Onsager's bound for 60 line charges in a round harmonic trap

60 classical line charges (or point vortices) move in a plane: 10 of kind A (charge q = 1, stiffness s = 1) and 50 of kind B (charge q = 1, stiffness s = 2). A pair at distance r has the energy −qq′ ln r, and the trap gives each particle qsρ²/2, where ρ is its distance from the centre. Enclose the lowest energy E₀.

Bounds are rounded outwards (lower ones down, upper ones up). Percentage gaps come from the printed bounds.

Onsager's idea is to smear each charge over a disc of radius a. By Newton's theorem that can only lower the repulsions, and it adds the self-energy q²(1/8 − ½ ln a). The result is a charged fluid, whose energy is convex in its density, so it can't lie below the fluid's equilibrium.

The fluid. A layer that encloses the charge y balances at ρ² = y/s, and adds (y/2)(1 − ln(y/s)) per unit charge, whose integral is y²(3/8 − ¼ ln(y/s)). Stiffer kinds lie inside, with empty gaps between them.
kind | y | ρ | energy
B | 0 to 50 | 0 to 5 | −1074.30
A | 50 to 60 | 7.071 to 7.746 | −827.40
The total is −1901.70.

Smearing also raises a particle's trap energy by (1/4)qsa². The two costs are least at a² = q/s, when the disc has the fluid's density, and then total q²(3/8 − ½ ln a). The table uses the unrounded a.
kind | a | cost each | cost in all
A | 1 | 0.375 | 3.75
B | 0.7071 | 0.54829 | 27.41
Subtracting 31.16 gives E₀ ≥ −1932.86.

The best of 300 numerical descents gives −1932.86 ≤ E₀ ≤ −1929.98. Its particles lie at these ρ:
kind | fluid | crystal | 2a | median distance to the nearest particle of any kind
A | 7.07–7.75 | 10 at 7.38 | 2.00 | 3.02
B | 0.00–5.00 | 4 at 0.85–0.90, 10 at 1.94–2.17, 15 at 3.17–3.39, 21 at 4.35–4.45 | 1.41 | 1.24

Overlapping discs account for 1.2% of the gap (uncertified, from unrounded values): 91 BB pairs within 1.41, the closest at 1.21. The rest is the smeared crystal's energy above the fluid's. Relative to Σq² = 60, the gap is 4.8%. Other shapes, each at its best size, do no better:
smearing | lower bound | gap
hollow rings | −1935.76 | 9.6%
Gaussian clouds | −1934.02 | 6.7%
discs of one radius, 0.739 | −1933.29 | 5.5%